Lower bounds from smaller clusters, for charges (+3, −3, +1, −1) of masses (∞, 1.5, 1, 1)

Four point charges move in continuous three-dimensional space, with H = Σ pᵢ²/2mᵢ + Σᵢ<ⱼ qᵢqⱼ/rᵢⱼ and ħ = 1. Particles 1 to 4 have charges +3, −3, +1, −1 and masses ∞, 1.5, 1, 1. E is the bottom of the spectrum. Labels such as 12 name groups of particles. Bound E by splitting H.

Bounds are rounded outwards (lower ones down, upper ones up). Gaps, and percentages of them, come from the printed numbers.

If H is split into pieces, E is at least the sum of their ground energies. An attraction −g/r with kinetic energy νk²/2, where the momentum k is conjugate to the separation, has the ground energy −g²/(2ν). An isolated pair has ν = 1/mᵢ + 1/mⱼ:
attracting pairs | g | ν | energy alone
12 | 9 | 2/3 | −60.75
14 | 3 | 1 | −4.5
23 | 3 | 5/3 | −2.7
34 | 1 | 2 | −0.25

Drop the repulsions (13, 24) and divide each particle's kinetic energy equally among its attractions. Rounded down, the pairs get ν₁₂ = 1/3; ν₁₄ = 0.5; ν₂₃ = 5/6; ν₃₄ = 1, so E ≥ −½[81/(1/3) + 9/0.5 + 9/(5/6) + 1/1] = −136.40. Better, particle 2 gives all to 12; 3 gives 0.86 to 23 and 0.14 to 34; 4 gives 0.86 to 14 and 0.14 to 34. Then ν₁₂ = 2/3; ν₁₄ = ν₂₃ = 0.86; ν₃₄ = 0.28, and E ≥ −½[81/(2/3) + 2 × 9/0.86 + 1/0.28] ≥ −73.01.

Any combination Σcₙpₙ with cⱼ − cᵢ = 1 (and c₁ = 0) is conjugate to the separation of i and j. A semidefinite program picks
k₁₂ = p₂ + 0.07p₃, ν₁₂ = 0.66
k₁₄ = 0.06p₃ + p₄, ν₁₄ = 0.897
k₂₃ = −0.05p₂ + 0.95p₃ + 0.05p₄, ν₂₃ = 0.963
k₃₄ = −0.53p₃ + 0.47p₄, ν₃₄ = 0.42
To three decimals, Σνk² is 0.662p₂² + 0.994p₃² + 0.992p₄² + 0.001p₂·p₃ − 0.005p₂·p₄ − 0.01p₃·p₄, and twice the kinetic energy is 0.667p₂² + p₃² + p₄². Unrounded, the latter minus the former is positive semidefinite. So E ≥ −½[81/0.66 + 9/0.897 + 9/0.963 + 1/0.42] ≥ −72.25.

A triple can also keep part of a repulsion. Each takes a positive part of the kinetic form, which fixes its three ν (rounded here, with their shares of the isolated values; the rest of each is spent in triples that lack that pair). Its energy is at least inf (hφ)/φ for its Hamiltonian h and any φ > 0 (Barta). Here log φ is a polynomial of 255 terms in compactified distances, and Bernstein expansions verify the infimum. With optimized shares:
124: potential −4.32/r₁₂ − 2.91/r₁₄ + 2.85/r₂₄, with ν₁₂ = 0.3200 (48%), ν₁₄ = 0.3169 (32%), ν₂₄ = 0.5590 (34%). Its pair 12 alone would have −29.16, and the triple is above −29.231.
123: potential −4.68/r₁₂ − 2.85/r₂₃ + 2.91/r₁₃, with ν₁₂ = 0.3467 (52%), ν₂₃ = 0.4734 (28%), ν₁₃ = 0.0489 (4.9%). Its pair 12 alone would have −31.59, and the triple is above −31.641.
234: potential −0.15/r₂₃ − 0.53/r₃₄ + 0.15/r₂₄, with ν₂₃ = 0.4595 (28%), ν₃₄ = 1.0600 (53%), ν₂₄ = 0.1805 (11%). Its pair 34 alone would have −0.133, and the triple is above −0.134.
134: potential −0.09/r₁₄ − 0.47/r₃₄ + 0.09/r₁₃, with ν₁₄ = 0.4538 (45%), ν₃₄ = 0.9400 (47%), ν₁₃ = 0.1747 (17%). Its pair 34 alone would have −0.118, and the triple is above −0.118.
So E ≥ −29.231 − 31.641 − 0.134 − 0.118 ≥ −61.13.

From above, the separately calculated fragments 12 + 34 give E ≤ −61.00, which 200 correlated Gaussians don't improve. Relative to that energy:
pieces | E ≥ | gap | seconds
pairs, equal shares | −136.40 | 124% | –
pairs, tuned shares | −73.01 | 20% | –
pairs, mixed momenta | −72.25 | 18% | 0.02
triples | −61.13 | 0.21% | 81
Thus −61.13 ≤ E ≤ −61.00, from the row for triples. Triples close 99% of the gap that pairs leave.

The rest is uncertified. The triples' own trial energies add up to −61.00, so all of their gap could come from bounding them, and not from the splitting. With the repulsions dropped, the best triples would give about −71.4. The last column is the loss, relative to |E|, of the best splitting without that triple and its copies.
triple | loss without it
124 | 7.2%
123 | 6.9%
234 | under 0.5%
134 | under 0.5%